The quadrupole polarizability of a Coulomb tail with a modified core, in three dimensions

One particle moves in the 3D continuum with H = −½∇² + V and V = −1/(2r) − (3/2)/(r + 2). The positive function ψ = (1 + r/2) exp(−r) solves Hψ = Eψ with E = −1/2, and so is the ground state. For W = r² P₂(cos θ), bound α = 2⟨Wψ|(H − E)⁻¹|Wψ⟩/⟨ψ|ψ⟩ from both sides, using only averages in ψ. Bounds are rounded outwards. Widths are taken from the printed bounds; other table entries, intermediate steps and diagnostics use unrounded values.

As an exception, percentages come from the printed numbers.

The density ψ² has ⟨r²⟩ = 129/26, ⟨r³⟩ = 795/52, ⟨r⁴⟩ = 720/13, ⟨r⁵⟩ = 5985/26 and ⟨r⁶⟩ = 28035/26. With u = rψ′/ψ, ⟨u²r²⟩ = 495/13, ⟨u²r³⟩ = 8505/52 and ⟨u²r⁴⟩ = 1575/2, and by parts ⟨2urᵏ⟩ = −(k + 3)⟨rᵏ⟩. The angular factor Y = P₂(cos θ) has mean square 1/5, and −r²∇²Y = 6Y.

For a trial response Fψ, the energy above E is ½⟨|∇F|²⟩, so Hylleraas's principle reads α ≥ ⟨4FW − |∇F|²⟩. With F = f(r)Y this is (1/5)⟨4fr² − f′² − 6f²/r²⟩. The best multiple of r² gives Kirkwood's α ≥ (1/5)×(1440/13)²/(645/13) = 27648/559 ≈ 49.45. Adding r³ gives the matrix [645/13, 2385/13; 2385/13, 10800/13] and source v = (1440/13, 5985/13), so f = r² + r³/3 and α ≥ (1/5)×(3435/13) = 687/13 ≈ 52.846.

From above, take any flow J that carries the induced charge, −∇·(ψ²J) = 2ψ²W. Then ⟨4FW − |∇F|²⟩ = ⟨|J|² − |J − ∇F|²⟩, so α ≤ ⟨|J|²⟩ (Thomson's principle), with no need for a gap. For J = aY r̂ + br∇Y, any a(r) fixes 6b = 2r³ + ra′ + (2 + 2u)a, and α ≤ (1/5)⟨a² + 6b²⟩. A purely angular flow gives α ≤ (2/15)⟨r⁶⟩ = 1869/13 ≈ 143.8. For a = cr, the bound is (1/30)[56070/13 − 2×(5760/13)c + Bc²], with B = 4×(495/13) − 15×(129/26) = 2025/26. At c = 256/45 it is α ≤ 11651/195 ≈ 59.75. Two terms have B = [2025/26, 3735/13; 3735/13, 16470/13] and the source 4v, so a = 2r + r² and α ≤ 687/13 ≈ 52.847.

With n terms on each side (powers 2, 3, 4, 5, … in f, and one lower in a):
n | ms | α ≥ | α ≤ | width/α
1 | 0.9 | 49.4 | 59.8 | 20%
2 | 2 | 687/13 | 687/13 | 0

The bounds meet, so J = ∇F and α is exact. Kirkwood's value, 27648/559, is 6.4% too low. Read backwards with the last row, Unsöld's α ≤ 2⟨W²⟩/Δ limits the gap Δ from E to this channel's spectrum to at most 0.4193. The continuum is 1/2 above E, so the channel holds a bound state.